Weighted Anderson clusters for the spin-(½, ½, 1) Heisenberg branched chain

Each cell n ∈ ℤ has spins aₙ, bₙ and cₙ of lengths ½, ½ and 1 (ħ = 1), and

H = Σₙ [aₙ·cₙ + cₙ·aₙ₊₁ + 1.5 aₙ·bₙ].

Bound the ground-state energy per cell, e, by sharing each coupling among its copies in a finite cluster, equally and then optimally.

Gaps and percentage ranges come from the printed, rounded bounds, and the ranges are rounded outwards (lower ends down, upper ends up).

If the translates of K add up to H, then e is at least K's lowest level. All bounds are verified and rounded outwards. On the consecutive sites c₁, a₂, b₂, c₂ (written c₁…c₂), equal shares give

K = a₂·c₂ + c₁·a₂ + (3/2) a₂·b₂.

For total spin 2, with c₁ + a₂ and c₁ + a₂ + b₂ of lengths (½, 1), (3/2, 1) or (3/2, 2), the matrix is [[−31/24, 2√2/3, √2/2], [2√2/3, 7/24, −1/4], [√2/2, −1/4, 5/8]]. The sectors of K begin at −1.125 for total spin 0 (2 multiplets), −1.491 for 1 (4), −(5 + 4√7)/8 ≈ −1.948 for 2 (3) and 1.375 for 3 (1). So e ≥ −1.948.

On c₁…c₃, equal shares give

K = (1/2) (a₂·c₂ + a₃·c₃ + c₁·a₂ + c₂·a₃) + (3/4) (a₂·b₂ + a₃·b₃).

The lowest sectors of K begin at −1.529 for total spin 0 (13 multiplets), −1.711 for 1 (30), −1.829 for 2 (29) and −1.9344 for 3 (17). So e ≥ −1.935.

The lowest multiplet has ⟨a₂·c₂⟩ = −0.611 and ⟨a₃·c₃⟩ = −0.653; ⟨c₁·a₂⟩ = −0.653 and ⟨c₂·a₃⟩ = −0.611. To first order, moving part of a positive coupling to a copy with a higher mean raises the level. Optimizing and rounding gives

K = 0.52 a₂·c₂ + 0.48 a₃·c₃ + 0.48 c₁·a₂ + 0.52 c₂·a₃ + 0.75 a₂·b₂ + 0.75 a₃·b₃.

The lowest sectors of K begin at −1.532 for total spin 0, −1.710 for 1, −1.827 for 2 and −1.9333 for 3. So e ≥ −1.934.

Matrix-product states of bond dimension χ give e ≤ −1.917 (χ = 2), −1.9202 (χ = 4) and −1.9203 (χ = 8 to 48). For 10 of the 22 clusters tried, picked by their results, the table has the lower bound with equal shares, that level's total spin, and the bound with optimized shares. A gap is the distance to −1.9203 as a fraction of |e| ≈ 1.9203.

cluster | spins | states | equal shares | total spin | gap | optimized | gap | time
c₁…c₂ | 4 | 36 | −1.948 | 2 | 1.4% | −1.948 | 1.4% | 0.01 s
b₁…c₂ | 5 | 72 | −1.948 | degenerate | 1.4% | −1.948 | 1.4% | 0.01 s
a₁…c₂ | 6 | 144 | −2.066 | 2 | 7.6% | −1.948 | 1.4% | 0.05 s
c₁…c₃ | 7 | 432 | −1.935 | 3 | 0.77% | −1.934 | 0.71% | 0.07 s
a₁…b₃ | 8 | 576 | −2.074 | 2 | 8.0% | −1.947 | 1.4% | 0.08 s
b₁…c₃ | 8 | 864 | −1.935 | degenerate | 0.77% | −1.934 | 0.71% | 0.07 s
c₁…a₄ | 8 | 864 | −2.043 | 5/2 | 6.4% | −1.934 | 0.71% | 0.1 s
a₁…c₃ | 9 | 1728 | −2.003 | 3 | 4.3% | −1.933 | 0.66% | 0.3 s
c₁…c₄ | 10 | 5184 | −1.9298 | 4 | 0.49% | −1.9273 | 0.36% | 0.4 s
c₁…a₅ | 11 | 10368 | −2.010 | 7/2 | 4.7% | −1.9272 | 0.36% | 3 s

So −1.9272 ≤ e ≤ −1.9203. The lower bound comes from the row c₁…a₅, by a separate certificate that is not printed. The cluster a₁…b₃, which cuts c₀·a₁ on the left and a₃·c₃ on the right, leaves an optimized gap of 0.0267, which is 1.9 times the 0.0137 of b₁…c₃, which cuts a₁·c₁, a₁·b₁ on the left and c₃·a₄ on the right. On a₁…c₃ optimizing gains 0.070. With the rest kept equal, reweighting aₙ·cₙ and cₙ·aₙ₊₁ alone recovers 2% of the unrounded gain; aₙ·bₙ alone, 27% (separate gains need not add up).

On c₁…a₅, the rounded shares below, listed from left to right, prove e ≥ −1.9273. This cluster's −1.9272 in the table above uses the shares before rounding. At the optimum, some state of the lowest level gives all copies of a term one mean. The means are uncertified.

term | copies' means at equal shares | new shares | common mean at the optimum | trial state
aₙ·cₙ | −0.64, −0.65, −0.62 | 0.25, 0.54, 0.21 | −0.625 | −0.618
cₙ·aₙ₊₁ | −0.57, −0.53, −0.51, −0.97 | 0.2, 0.54, 0.26, 0 | −0.624 | −0.618
aₙ·bₙ | −0.48, −0.48, −0.49 | 0.34, 0.82, 0.34 | −0.452 | −0.456

The classical energy is −1.375, so fluctuations deepen it by 39.6 to 40.2%. Linear spin-wave theory gives −1.8954, above [−1.9272, −1.9203].

With coupling J on aₙ·bₙ, the cluster c₁…c₃ has these rounded best shares. The upper bounds use χ ≤ 16.

J | equal-share bound | shares of aₙ·cₙ | cₙ·aₙ₊₁ | aₙ·bₙ | e ≥ | e ≤
0.375 | −1.549 | 0.54, 0.46 | 0.46, 0.54 | 0.1875, 0.1875 | −1.547 | −1.525
0.75 | −1.650 | 0.54, 0.46 | 0.46, 0.54 | 0.375, 0.375 | −1.648 | −1.628
2.25 | −2.3095 | 0.52, 0.48 | 0.48, 0.52 | 1.125, 1.125 | −2.3089 | −2.3010
3 | −2.7451 | 0.52, 0.48 | 0.48, 0.52 | 1.5, 1.5 | −2.7449 | −2.7400